Anisotropic chiral Rabi model with a Stark term: seventh level of a sector

A doublet (σz = ±1, σ₊ = σ₋† = |↑⟩⟨↓|) couples to untruncated oscillators a and b. In units of a's quantum,
H = a†a + 0.5b†b + 1.5σz − 0.5σz a†a + 0.8(aσ₊ + a†σ₋) + 0.2(b†σ₊ + bσ₋).
Enclose the seventh-lowest eigenvalue E among the states that H connects to |0,0,↓⟩ (no quanta in a, none in b).

Bounds are rounded outwards (lower ones down, upper ones up). Gaps come from the printed numbers.

aσ₊ annihilates |0,0,↓⟩, and b†σ₊ and a†σ₋ alternately generate |0,0,↓⟩, |0,1,↑⟩, |1,1,↓⟩, |1,2,↑⟩, |2,2,↓⟩, …. In this chain d(n) = ⟨n|H|n⟩ and β(n) = ⟨n−1|H|n⟩², counting sites from 0.
|j,j,↓⟩: d(2j) = j + 0.5j − 1.5 + 0.5j = 2j − 1.5, β(2j) = 0.64j.
|j,j+1,↑⟩: d(2j+1) = j + 0.5(j+1) + 1.5 − 0.5j = j + 2, β(2j+1) = 0.04(j+1).
Thus d = −1.5, 2, 0.5, 3, 2.5, 4, 4.5, 5, … and β = 0, 0.04, 0.64, 0.08, 1.28, 0.12, 1.92, 0.16, ….

For any weight q > 0, a link can lower the energy by at most qψ(n)² + (β/q)ψ(n−1)², by a completed square. So H ≥ diag R, with R(n) = d(n) − q(n) − β(n+1)/q(n+1) and q(0) = 0. For the tail, q(2j) = 0.5j and q(2j+1) = 0.125(j+1) give
R(2j) = 2j − 1.5 − 0.5j − 0.32 = 1.5j − 1.82,
R(2j+1) = j + 2 − 0.125(j+1) − 1.28 = 0.875j + 0.595.
Beyond site 11, R(n) ≥ R(13) = 5.845 ≥ x = 3.989, so there the pivots of H − x, eliminated inwards by p(n) = d(n) − x − β(n+1)/p(n+1), are at least q(n). From q(12) = 3, rounding down:
p(11): 3.011 − 3.84/3 → 1.731
p(10): 4.511 − 0.24/1.731 → 4.372
p(9): 2.011 − 3.2/4.372 → 1.279
p(8): 2.511 − 0.2/1.279 → 2.354
p(7): 1.011 − 2.56/2.354 → −0.077
p(6): 0.511 + 0.16/0.077 → 2.588
p(5): 0.011 − 1.92/2.588 → −0.731
p(4): −1.489 + 0.12/0.731 → −1.325
p(3): −0.989 + 1.28/1.325 → −0.023
p(2): −3.489 + 0.08/0.023 → −0.011
p(1): −1.989 + 0.64/0.011 → 56.192
p(0): −5.489 − 0.04/56.192 → −5.49
With six negative pivots, Sylvester's law of inertia allows at most six levels below x, so E ≥ 3.989.

Cutting the chain after site 11 can only raise each level (Ritz). At x = 3.991, rounding up:
p(11): 3.009 → 3.009
p(10): 4.509 − 0.24/3.009 → 4.43
p(9): 2.009 − 3.2/4.43 → 1.287
p(8): 2.509 − 0.2/1.287 → 2.354
p(7): 1.009 − 2.56/2.354 → −0.078
p(6): 0.509 + 0.16/0.078 → 2.561
p(5): 0.009 − 1.92/2.561 → −0.74
p(4): −1.491 + 0.12/0.74 → −1.328
p(3): −0.991 + 1.28/1.328 → −0.027
p(2): −3.491 + 0.08/0.027 → −0.528
p(1): −1.991 + 0.64/0.528 → −0.778
p(0): −5.491 + 0.04/0.778 → −5.439
Seven are negative, so E < 3.991.

Likewise, with more digits and enough sites to converge, for levels 1 to 8:
level | uncoupled | lower | upper
1 | −1.5 | −1.5126 | −1.5125
2 | 0.5 | 0.1281 | 0.1282
3 | 2 | 1.5618 | 1.5619
4 | 2.5 | 2.3551 | 2.3552
5 | 3 | 2.8088 | 2.8089
6 | 4 | 3.8900 | 3.8901
7 | 4.5 | 3.9900 | 3.9901
8 | 5 | 5.0186 | 5.0187
Levels 6 and 7 stay at least 0.0999 apart.

Levels 6 to 8 have the mean spacing D ≈ 0.564. Each row is a separate certificate, whose pivots keep more digits than the worked ones.
last site kept | lower (pivots) | upper (chain cut there) | gap/D | time
6 | 3.22 (tail) | 5.68 | 4.4 | 3 ms
7 | 3.95 | 4.92 | 1.7 | 4 ms
9 | 3.975 | 4.000 | 0.044 | 4 ms
10 | 3.98930 | 3.99031 | 0.0018 | 4 ms
12 | 3.9900138 | 3.9900177 | 6.9e-6 | 3 ms
14 | 3.9900167210 | 3.9900167265 | 9.8e-9 | 4 ms
(tail): set by the least R further out.

The uncertified eigenvector's largest weights are 32% on |3,4,↑⟩, 26% on |1,2,↑⟩ and 19% on |2,2,↓⟩, with ⟨a†a⟩ ≈ 2.42, ⟨b†b⟩ ≈ 3.06 and ⟨σz⟩ ≈ 0.289.